Zero-point energy of ⁷⁹Br₂ from local energies

The ¹Σ⁺ state of ⁷⁹Br₂, not rotating, is modelled in cm⁻¹ on the whole line by

H = −1.094 d²/dx² + V, V = 23010y² + 500y³ + 500y⁴, y = 1 − e⁻ˣ < 1.

Here x = 1.6(r − 2.31) for a bond length r in Å, and the reduced mass 39.459 u gives the kinetic coefficient K = 1.094. V was fitted to CCSD(T)/def2-TZVPP energies from 2.12 to 2.60 Å (rms error 2 cm⁻¹ about its unrounded minimum) and made to keep a single well outside that range; the rounded numbers define H.

Enclose the lowest eigenvalue E₀, and test the spectroscopic formulas for ⁷⁹Br₂ against it. All claims are about this model, not about experiment.

Bounds, including any figure marked "at least", are rounded outwards (lower ones down, upper ones up). Slacks and percentages come from the printed numbers.

Expanding, V = 23010(x² − 0.9783x³ + 0.5725x⁴ + …). Perturbation theory then gives levels Y₀₀ + ωₑ(v + ½) − ωₑxₑ(v + ½)², with ωₑ = 2√(1.094·23010) = 317.3196496, ωₑxₑ = 1.0236517 and Dunham's constant Y₀₀ = 0.0058301.

A Morse curve D(y − η)² has levels (2v + 1)√(KD)(1 − η) − K(v + ½)². With D = 22890 and η = −6×10⁻⁵, V minus that curve is about −8.24×10⁻⁵ − 2.747y + 120y² + 500y³ + 500y⁴, which is at least −0.016 (lowest at y = 0.011). So

E₀ ≥ √(1.094·22890)·1.00006 − 1.094/4 − 0.016 ≥ 157.96.

For A = d/dx + W(y), H = K A†A + U with U = V − KW² + K(1 − y)dW/dy, so E₀ ≥ min U. A linear W repeats the Morse comparison. A term wy² in W would cancel the 500y³ at w ≈ 1.58, and keeps U bounded below for |w| < √(500/1.094) = 21.4. Take

W = −0.48914 + 145.032y + 1.574y²,
U ≈ 158.4033 − 0.002292y − 3.263y² + 0.5226y³ + 497.3y⁴.

U has minima 158.3979 at y = −0.057 and 158.3979 at y = 0.057, so E₀ ≥ 158.397. That removes 97% of the Morse bound's slack. It is still 0.013 under the best upper bound below, 158.4097023. In an uncertified grid solution the discarded K⟨A†A⟩ accounts for under 10⁻⁵ cm⁻¹, and the rest is the mean of U above the bound.

From above, take φ = exp(−144.52x − 145e⁻ˣ). Integrating by parts, 290⟨yⁿ⁺¹⟩ = (0.96 − n)⟨yⁿ⟩ + n⟨yⁿ⁻¹⟩, so ⟨y⟩ = 0.003310, ⟨y²⟩ = 0.00344781926, ⟨y³⟩ = 1.0465×10⁻⁵ and ⟨y⁴⟩ = 3.55935×10⁻⁵. The kinetic energy is 1.094·144.52/2, and

E₀ ≤ ⟨H⟩ ≈ 79.0524400 + 79.3343212 + 0.0052327 + 0.0177967, at most 158.409791.

The local energy Hφ/φ ≈ 158.378 − 6.345y + 8.65y² + 500y³ + 500y⁴ has variance σ² = 0.068568. Also V ≥ 22900(y + 0.0002)² − 1, which puts E₁ above 471.4. Temple's inequality, E₀ ≥ ⟨H⟩ − σ²/(E₁ − ⟨H⟩), then lowers ⟨H⟩ by 0.068568/(471.4 − 158.409791) ≈ 0.0002191, to E₀ ≥ 158.409571.

Now multiply φ by a polynomial F(y). Any positive ψ gives Barta's bound E₀ ≥ min Hψ/ψ, which is the factorization with W = −ψ′/ψ; a linear program chooses F for it. Temple's bound uses the F of lowest energy (Ritz's). Each slack is the distance below 158.4097023, relative to the anharmonic shift |E₀ − ωₑ/2| = 0.250.

degree ≤ | Barta | slack | Temple | slack | Ritz (upper) | time
0 | 115.09 | 17300% | 158.409571 | 0.053% | 158.409791 | 200 ms
2 | 158.08 | 132% | 158.40957 | 0.053% | 158.409769 | 400 ms
4 | 158.385 | 9.9% | 158.4097021 | 8.0×10⁻⁵% | 158.4097023 | 400 ms
6 | 158.40909 | 0.24% | 158.4097022 | 4.0×10⁻⁵% | 158.4097023 | 800 ms
8 | 158.4096930 | 0.0037% | 158.4097022 | 4.0×10⁻⁵% | 158.4097023 | 2.5 s

Barta's certificate for degree ≤ 6 is F = 1 + 0.009217y − 0.014066y² − 0.53155y³ − 0.799y⁴ − 0.55y⁵ + 0.89y⁶. Its local energy dips to 158.409096 at y = −0.114, 158.409100 at y = −0.010 and 158.409095 at y = 0.089, while φ has an rms width of 0.059 in y. Sturm's theorem shows that neither F nor (H − 158.40909)(Fφ)/φ has a root with y ≤ 1.

Barta's bound passes Temple's for φ alone at degree 8. For ⁷⁹Br₂ the best enclosure is 158.4097022 ≤ E₀ ≤ 158.4097023 cm⁻¹. Hence ωₑ/2 = 158.660 is too high by at least 0.25, ωₑ/2 − ωₑxₑ/4 = 158.40391 is too low by at least 0.0057 and ωₑ/2 − ωₑxₑ/4 + Y₀₀ = 158.4097420 is too high by at least 3.9×10⁻⁵.

Gaps and ratios use the printed bounds unless stated. Intermediate decimals and uncertified values are each rounded from full precision, but the tested formulas use the printed constants. The final lower bound is the table's at degree 6, and the worked certificates are lower rungs.